Vibrational levels v = 0 to 7 of ⁹Be¹⁵N⁺

The ³Σ⁻ state of ⁹Be¹⁵N⁺, not rotating and with electron spin ignored, is modelled in cm⁻¹ on the whole line by

H = −11.98 d²/dx² + V, V = 18560y² + 100y³ − 2100y⁴ − 700y⁵ + 2200y⁶, y = 1 − e⁻ˣ < 1.

Here x = 2(r − 1.587) for a bond length r in Å, and the reduced mass 5.6298 u gives the kinetic coefficient K = 11.98. V was fitted to B3LYP/def2-TZVPP energies from 1.34 to 2.09 Å (rms error 4 cm⁻¹ about its unrounded minimum) and made to keep a single well outside that range; the rounded numbers define H.

Enclose the eigenvalues E₀ < … < E₇. Could a single Morse curve have these 8 levels? All claims are about this model, not about experiment.

Bounds, including derived ones and any figure marked "at least", are rounded outwards (lower ones down, upper ones up). Unless stated otherwise, widths and differences come from the printed numbers.

A lower bound on E₇ from a trial function needs one on E₈ first. The Morse curve M = 17930(y − 0.002)² − 3 lies under V, since V − M ≈ 2.928 + 71.72y + 630y² + 100y³ − 2100y⁴ − 700y⁵ + 2200y⁶ is never negative for y ≤ 1 (Sturm's theorem). Its levels, 925.0796(v + ½) − 11.98(v + ½)² − 3, are lower bounds by the min–max principle: E₀ ≥ 456.5, E₁ ≥ 1357.6, E₂ ≥ 2234.8, E₃ ≥ 3088.0, E₄ ≥ 3917.2, E₅ ≥ 4722.5, E₆ ≥ 5503.8, E₇ ≥ 6261.2 and E₈ ≥ 6994.6.

As trial functions take φ_v = exp(−(38.34 − v)x − 38.86e⁻ˣ) L_v^(76.68 − 2v)(77.72e⁻ˣ), with L a Laguerre polynomial. They are the eigenfunctions of a Morse curve close to 18091(y − 0.000515)², and their mean energies ε and variances σ² are rational. Kato's inequalities, ε − σ²/(β − ε) ≤ E_v ≤ ε + σ²/(ε − α) for E_(v−1) ≤ α < ε < β ≤ E_(v+1), pass each level's best bound so far to its neighbour. Going down, the first step is 6318.7063 − 310.31/(6994.6 − 6318.7063) for E₇. Going up from E₀ ≤ 467.653, the first step is 1383.2757 + 92.490/915.6227 for E₁.

v | ε | σ² | lower | upper
0 | 467.6524 | 42.84 | 467.605 | 467.653
1 | 1383.2757 | 92.490 | 1383.171 | 1383.377
2 | 2271.6426 | 150.13 | 2271.468 | 2271.812
3 | 3133.1826 | 166.06 | 3132.983 | 3133.376
4 | 3968.2974 | 147.16 | 3968.115 | 3968.474
5 | 4777.3615 | 131.23 | 4777.193 | 4777.524
6 | 5560.7235 | 168.72 | 5560.500 | 5560.939
7 | 6318.7063 | 310.31 | 6318.247 | 6319.116

Lehmann's method uses all functions at once: if (H − λ)(H − 6994.6) is negative on a j-dimensional space, at least j levels lie between λ and 6994.6, and as at most 8 lie below that, E_(8−j) > λ. Take exp(−(31.34 + k)x − 38.86e⁻ˣ) for k = 0, …, N − 1, which span φ₀ to φ₇ at N = 8. With Ritz values from above, the widths for some of the levels, in parts per million of the fundamental (915.6 cm⁻¹), are as follows. The first row is the table above, and the others are taken before rounding. Only the first row's time includes optimizing the exponents.

functions | E₀ | E₁ | E₃ | E₅ | E₆ | E₇ | time
one each | 52 | 220 | 430 | 360 | 480 | 950 | 900 ms
N = 8 | 0.0014 | 0.048 | 2.2 | 31 | 90 | 380 | 10 ms
N = 12 | <0.001 | <0.001 | 0.0018 | 0.71 | 8.7 | 140 | 10 ms
N = 16 | <0.001 | <0.001 | <0.001 | <0.001 | 0.0010 | 0.012 | 20 ms

Combining the same 8 functions divides the width by 37000 for E₀, and by 2.5 for E₇. For v = 3, 4 and 5, ε is provably below E_v (by up to 0.017), so the mean alone would have been a false upper bound. The best of these enclosures for ⁹Be¹⁵N⁺, rounded outwards, are:

v | E_v | E_v − 2E_(v−1) + E_(v−2)
0 | [467.62317, 467.62318] | –
1 | [1383.22959, 1383.22960] | –
2 | [2271.61900, 2271.61901] | [−27.21703, −27.21699]
3 | [3133.18744, 3133.18745] | [−26.82099, −26.82095]
4 | [3968.31451, 3968.31452] | [−26.44139, −26.44135]
5 | [4777.36192, 4777.36193] | [−26.07968, −26.07964]
6 | [5560.67224, 5560.67225] | [−25.73711, −25.73707]
7 | [6318.56792, 6318.56795] | [−25.41466, −25.41460]

A Morse spectrum has equal second differences, so these levels are not one. Extrapolating it from the lowest three gives 21E₂ − 35E₁ + 15E₀ for v = 7. That lies in [6305.31055, 6305.31126], and is too low by at least 13 cm⁻¹.

Gaps and ratios use the printed bounds unless stated. Intermediate decimals and uncertified values are each rounded from full precision.